Weighted clusters for the spin-1 bilinear-biquadratic model on the doubly decorated tungsten carbide net, J = (1, 1), b = −2

Spins 1 sit on the infinite tungsten carbide net with two extra sites in a row on every bond. Its 3D cell has 14 sites (A1, A2, B1 to B12), and B7(0,−1,−1) is B7 shifted by (0,−1,−1) cells. Each cell's 18 bonds form two symmetry classes:
class 1, J₁ = 1: A1–B1, A1–B2, A1–B4, A1–B5, A1–B8, A1–B12, A2–B3, A2–B6, A2–B7(0,−1,−1), A2–B9, A2–B10, A2–B11 (making six-arm stars)
class 2, J₂ = 1: B1–B7, B2–B3, B4–B11(0,0,1), B5–B6(−1,0,0), B8–B10(−1,0,1), B9–B12(0,−1,0) (making dimers)
H = Σ J [Sᵢ·Sⱼ + b (Sᵢ·Sⱼ)²] counts each bond once, with b = −2 and ħ = 1. Bound the ground-state energy per site, e.

Bounds are rounded outwards (lower ones down, upper ones up). Unless stated otherwise, gaps and percentages come from the printed numbers.

Let c₁, c₂ be the means of ⟨S·S⟩ over each class and q₁, q₂ those of ⟨(S·S)²⟩ over each class. Then e = (6/7)c₁ + (3/7)c₂ − (12/7)q₁ − (6/7)q₂. One bond has S·S = −2, −1, 1 at total spin 0, 1, 2, with levels −10, −3, −1. Term by term, e ≥ −(9/7) × 10 > −12.8572.

Any state bounds e from above. These repeat a unit along the given cell vectors, perhaps with commuting or disjoint gates on top, so that interval arithmetic can evaluate them on the infinite lattice.
optimized unit | repeated by | e ≤
14 unentangled spins | (1,0,0) (0,1,0) (0,0,1) | −6.4285
one 10-site and two 9-site clusters | (1,0,0) (0,1,0) (0,0,2) | −7.5189
two 7-site clusters joined by two 3-site and four 2-site gates | (1,0,0) (0,1,0) (0,0,1) | −7.8014

For Anderson's cluster bound, spread one cell's total couplings, 12 for c₁, 6 for c₂, −24 for q₁ and −12 for q₂, over the matching terms in a cluster, to make an operator W. Averaged over its symmetry copies, ⟨W⟩ = 14e in the ground state, so e ≥ λ/14 for its lowest eigenvalue λ. The weights can be tuned, and other terms added with weights that cancel over equivalent places, since neither changes that average. These are six of 33 clusters tried with tuned weights, each the best trade-off of bound and simplicity in its size range, except V, picked as a weaker contrast:
I, B1 with its two neighbours and one further site: B1, B7, A1, B12
II, B1 with its two neighbours and two further sites: B1, B7, A1, B4, B8
III, B1 with its two neighbours and four further sites: B1, B7, A1, B12, A2(0,1,1), B4, B8
IV, B1 with its two neighbours and five further sites: B1, B7, A1, A2(0,1,1), B4, B8, B2, B5
V, a class-2 bond with its two neighbours and four further sites: B1, B7, A1, A2(0,1,1), B2, B5, B3(0,1,1), B6(0,1,1)
VI, B1 with its two neighbours and seven further sites: B1, B7, A1, B12, A2(0,1,1), B9(0,1,0), B4, B8, B2, B5

The table has certified lower bounds on e, with the number of free weights in brackets. The gap is from a row's best bound to the best trial state's energy, relative to 4.3728, that state's depth below the infinite-temperature energy −24/7.
cluster | sites | bonds by class | equal weights | tuned weights | added pair terms | added four-site terms | gap | seconds
I | 4 | 2+1 | −10.0250 | −9.4009 (2) | none free | none free | 37% | <0.1
II | 5 | 3+1 | −9.3687 | −8.9079 (2) | −8.8205 (4) | −8.8172 (5) | 23% | 0.2
III | 7 | 5+1 | −8.7332 | −8.4485 (6) | −8.3896 (10) | −8.3881 (11) | 13% | 0.6
IV | 8 | 6+1 | −8.6628 | −8.3409 (6) | −8.2440 (14) | −8.2373 (25) | 10% | 3
V | 8 | 6+1 | −9.3226 | −8.6123 (2) | none free | none free | 19% | 0.6
VI | 10 | 7+2 | −8.5235 | −8.2094 (10) | −8.0644 (32) | not run | 6.0% | 36
On VI, tuned weights close 43% of the gap from −8.5235 and added pair terms 20%. The 7 sites of III beat the 8 of V by 0.2242.

Number the sites of VI from 1 to 10. Each row's terms share its weight evenly.
for | terms | equal weight | mean in a ground state of that W | tuned weight
c₁ | 1–3 | 12/7 | −0.594 | 6.5
c₁ | 2–5 | 12/7 | −0.939 | 2.5
c₁ | 3–4 | 12/7 | −0.317 | 4.7
c₁ | 3–7, 3–8 | 24/7 | −1.132 | −0.8
c₁ | 3–9, 3–10 | 24/7 | −1.132 | −0.9
c₂ | 1–2 | 3 | −1.704 | 7.1
c₂ | 4–6 | 3 | −1.968 | −1.1
q₁ | 1–3 | −24/7 | 1.839 | −5.5
q₁ | 2–5 | −24/7 | 2.344 | −3.3
q₁ | 3–4 | −24/7 | 1.609 | −2.2
q₁ | 3–7, 3–8 | −48/7 | 2.417 | −6.4
q₁ | 3–9, 3–10 | −48/7 | 2.417 | −6.6
q₂ | 1–2 | −6 | 3.466 | −8.6
q₂ | 4–6 | −6 | 3.929 | −3.4
Equal weights let q₁ be 1.609 on 3–4 but 2.417 on the equivalent 3–7. Tuning gives these two terms the weights −2.2 and −3.2, and both means become 2.215 in a mixture of the tuned W's lowest states. For total Sᶻ = 2, 3, 4, 5, 6, W's lowest levels are −114.9319, −114.9319, −114.9319, −111.4352, −111.4352, and no other sector goes below the least of them. With these rounded weights, interval Cholesky factorization proves W ≥ −114.9319, so e ≥ −8.2095. The table's −8.2094 comes from a separate certificate, with the weights tuned to seven decimals.

That optimum still tells apart operators that the lattice makes equivalent. Added terms equalize the sets (a), (b) and (c) in turn, each the best of up to four tried, using three of the 22 further free weights.
set | added terms | mean just before its turn | weight
(a) | S·S on 1–4 | 0.430 | −3.3
(a) | S·S on 7–9, 8–10 | 0.913 | 3.3
(b) | (S·S)² on 1–4 | 1.202 | −1.5
(b) | (S·S)² on 7–9, 8–10 | 1.565 | 1.5
(c) | (S·S)² on 2–9, 2–10 | 1.661 | −0.6
(c) | (S·S)² on 6–7, 6–8 | 1.827 | 0.6
The 14 earlier weights are now 4.4, 1.9, 2.8, 1.6, 1.3, 7.1, −1.1, −6.1, −3.5, −3.1, −5.8, −5.5, −8.4, −3.6. With this rounding, W ≥ −113.7805, so e ≥ −8.1272, a gain of 0.0823. With unrounded weights, the three steps bring 61%, 35% and 4% of the gain. The table's −8.0644 comes from a separate certificate, with all 32 free weights tuned to seven decimals.

The best lower bound is the table's entry for VI with added pair terms, whose certificate isn't printed. So −8.0644 ≤ e ≤ −7.8014, which is 1.3729 to 1.6359 below the unentangled state's −6.4285.
uncertified mean | optimum of cluster VI | best trial state | difference × coefficient in e
c₁ | −0.8406 | −0.8212 | 0.0166
c₂ | −1.7079 | −1.6618 | 0.0198
q₁ | 2.1416 | 2.0738 | 0.1162
q₂ | 3.4306 | 3.3020 | 0.1102
The last column adds up to 0.2628, which differs from cluster VI's gap of 0.2630 owing to rounding.

Retuning cluster IV, without added terms, at other values of b gives these bounds, beside its uncertified means:
b | e ≥ | c₁ | c₂ | q₁ | q₂
−3.5 | −13.4652 | −0.90 | −1.64 | 2.31 | 3.38
−3 | −11.7537 | −0.92 | −1.64 | 2.31 | 3.37
−2.5 | −10.0451 | −0.94 | −1.65 | 2.31 | 3.35
−1.5 | −6.6440 | −1.00 | −1.66 | 2.30 | 3.30
−1 | −4.9601 | −1.05 | −1.67 | 2.28 | 3.26
0 | −1.6927 | −1.15 | −1.65 | 2.15 | 3.03
Used as a trial state at another b, the original ground state has energy e + ((6/7)q₁ + (3/7)q₂)(b + 2), which can't be below that row's bound. Since e ≤ −7.8014, b = 0 gives (6/7)q₁ + (3/7)q₂ ≥ (−1.6927 + 7.8014)/2 ≥ 3.054 and b = −3.5 gives (6/7)q₁ + (3/7)q₂ ≤ (−13.4652 + 7.8014)/(−1.5) ≤ 3.776.